Cutting the anion of benzo[a]pyrene into fragments: lower bounds in the Hubbard model

The neutral parent is C₂₀H₁₂, with the SMILES c1ccc2c(c1)cc1ccc3cccc4ccc2c1c34. Its 20 carbons, numbered in that order, have one π orbital each, and the 24 bonds are 1–2–3–4–5–6, 7–8–…–20, 1–6, 4–18, 5–7, 8–19, 11–20 and 15–20. The Hamiltonian is H = −t Σ hᵢⱼ + U Σ nᵢ↑nᵢ↓, where hᵢⱼ = Σσ (c†ᵢσ cⱼσ + h.c.) hops along a bond. Here t = 1 and U = 2, so energies are in units of t.

We bound E₀, the lowest energy of this finite lattice model with 21 π electrons, using interacting pieces of at most six atoms.

Bounds are rounded outwards (lower ones down, upper ones up, after a tiny safety margin that can shift even round values), unless marked “about”. Gaps and percentages come from the printed numbers.

From above, the best determinant found gives −16.886 and a matrix-product state of bond dimension 300 gives E₀ ≤ −18.047, with a hopping energy of −26.6. For a lower bound, put xᵢ = nᵢ − 1 and qᵢ = xᵢ²/2. Since Σxᵢ = 1, the on-site terms equal 2Σqᵢ + 1, and any multiple μ(Σxᵢ − 1) can be subtracted. If H is cut into pieces, E₀ is at least the sum of their lowest eigenvalues, each taken over all electron numbers N and spins S (Anderson's bound).

Start with the bonds. Each term is shared equally among those of the 24 pieces that contain it. Here μ = 2.4, which leaves a constant of 3.4. Like pieces share a row.

piece | how many | N, S | energy ≥
−h₁₂ + q₁ + q₂ − 1.2(x₁ + x₂) | 7 | 3, 1/2 | −1.701
−h₃₄ + q₃ + (2/3)q₄ − 1.2x₃ − 0.8x₄ | 10 | 2, 0 | −1.653
−h₄₅ + (2/3)(q₄ + q₅) − 0.8(x₄ + x₅) | 7 | 2, 0 | −1.695

So E₀ ≥ 3.4 − 7×1.701 − 10×1.653 − 7×1.695 = −36.902. The pieces' ground states disagree: ⟨q₃⟩ is 0.206 in {3, 4} but 0.250 in {2, 3} (the trial state has 0.183). Moving a little of a term to the piece where it contributes the higher energy raises the sum.

The next table tunes the shares, then adds a free-electron piece that spans the whole graph (its minimum is −Σ|one-electron levels|), and then lets overlapping pieces trade terms Sᵢ·Sⱼ, xᵢxⱼ and longer hops that cancel in the sum. Each entry has its own tuned μ.

pieces | how many | atoms in each | equal | tuned | free piece | trades | gap/hopping energy | seconds
bonds | 24 | 2 | −36.14 | −35.97 | −23.89 | −23.89 | 22% | 6.1
stars (an atom and its neighbours) | 20 | 3–4 | −22.56 | −21.08 | −20.83 | −20.48 | 9.1% | 12
connected triples | 36 | 3 | −25.29 | −24.32 | −21.77 | −21.42 | 13% | 18
hexagons | 5 | 6 | −21.82 | −21.75 | −20.36 | −20.06 | 7.6% | 24
connected sets of four | 63 | 4 | −25.57 | −20.78 | −20.54 | −19.83 | 6.7% | 180
bonds with all their neighbours | 24 | 4–6 | −22.68 | −20.57 | −20.31 | −19.17 | 4.2% | 120

For the bonds with all their neighbours, the three steps remove 46%, 6% and 25% of the equal shares' gap. The connected sets of four end above the hexagons, although the latter have up to six atoms. Without the free piece, the tuned bonds do worse than simply dropping U, which gives about −27.85.

Here is a whole certificate on the hexagons, with the shares from the column “free piece” rounded. Here μ = 0.75, which leaves a constant of 1.75. A piece's slack is its mean in the trial state less its bound.

piece | copies | N, S | energy ≥ | slack
−0.95h₁₂ − 0.9h₁₆ − 0.85h₂₃ − 0.55(h₃₄ + h₅₆) − 0.3h₄₅ + 2(q₁ + q₂ + q₃ + q₆) + 1.6q₄ + 1.25q₅ − 0.65(x₁ + x₃) − 0.7(x₂ + x₆) − 0.45(x₄ + x₅) | 1 | 7, 1/2 | −3.287 | 0.258
−0.15(h₄₅ + h₈,₁₉) − 0.1(h₄,₁₈ + h₁₈,₁₉) − 0.4(h₅₇ + h₇₈) + 0.4(q₄ + q₁₉) + 0.75q₅ + 2q₇ + 0.85q₈ + 0.45q₁₈ − 0.15(x₄ + x₁₈ + x₁₉) − 0.2(x₅ + x₈) − 0.6x₇ | 1 | 6, 0 | −0.874 | 0.344
−0.5(h₈₉ + h₁₀,₁₁) − 0.25h₈,₁₉ − 0.75h₉,₁₀ − 0.2(h₁₁,₂₀ + h₁₉,₂₀) + 1.15q₈ + 2(q₉ + q₁₀) + 0.95q₁₁ + 0.85q₁₉ + 0.7q₂₀ − 0.4x₈ − 0.65(x₉ + x₁₀) − 0.35x₁₁ − 0.25(x₁₉ + x₂₀) | 1 | 7, 1/2 | −1.766 | 0.401
−0.5(h₁₁,₁₂ + h₁₄,₁₅) − 0.2(h₁₁,₂₀ + h₁₅,₂₀) − 0.9(h₁₂,₁₃ + h₁₃,₁₄) + 1.05(q₁₁ + q₁₅) + 2(q₁₂ + q₁₃ + q₁₄) + 0.6q₂₀ − 0.3(x₁₁ + x₁₅) − 0.65(x₁₂ + x₁₃ + x₁₄) − 0.2x₂₀ | 1 | 6, 0 | −2.552 | 0.295
−0.5(h₁₅,₁₆ + h₁₇,₁₈) − 0.2(h₁₅,₂₀ + h₁₉,₂₀) − 0.75h₁₆,₁₇ − 0.25h₁₈,₁₉ + 0.95q₁₅ + 2(q₁₆ + q₁₇) + 1.55q₁₈ + 0.75q₁₉ + 0.7q₂₀ − 0.35x₁₅ − 0.65(x₁₆ + x₁₇) − 0.45x₁₈ − 0.25x₁₉ − 0.2x₂₀ | 1 | 6, 0 | −1.718 | 0.389
−0.05h₁₂ − 0.1(h₁₆ + h₁₂,₁₃ + h₁₃,₁₄) − 0.15h₂₃ − 0.45(h₃₄ + h₅₆) − 0.55h₄₅ − 0.9h₄,₁₈ − 0.6(h₅₇ + h₇₈ + h₈,₁₉ + h₁₁,₂₀ + h₁₅,₂₀ + h₁₉,₂₀) − 0.5(h₈₉ + h₁₀,₁₁ + h₁₁,₁₂ + h₁₄,₁₅ + h₁₅,₁₆ + h₁₇,₁₈) − 0.25(h₉,₁₀ + h₁₆,₁₇) − 0.65h₁₈,₁₉ − 0.1(x₁ + x₃ + x₅ + x₉ + x₁₀ + x₁₁ + x₁₂ + x₁₃ + x₁₄ + x₁₅ + x₁₆ + x₁₇ + x₁₉ + x₂₀) − 0.05(x₂ + x₆) − 0.15(x₄ + x₇ + x₈ + x₁₈) | 1 | free | −11.963 | 0.675

So E₀ ≥ 1.75 − 3.287 − 0.874 − 1.766 − 2.552 − 1.718 − 11.963 = −20.410. The slacks add up to 2.362, which is this certificate's gap up to rounding, and 29% of that lies in the free piece. The best entry in the table of all the cuts gives −19.17 ≤ E₀ ≤ −18.047.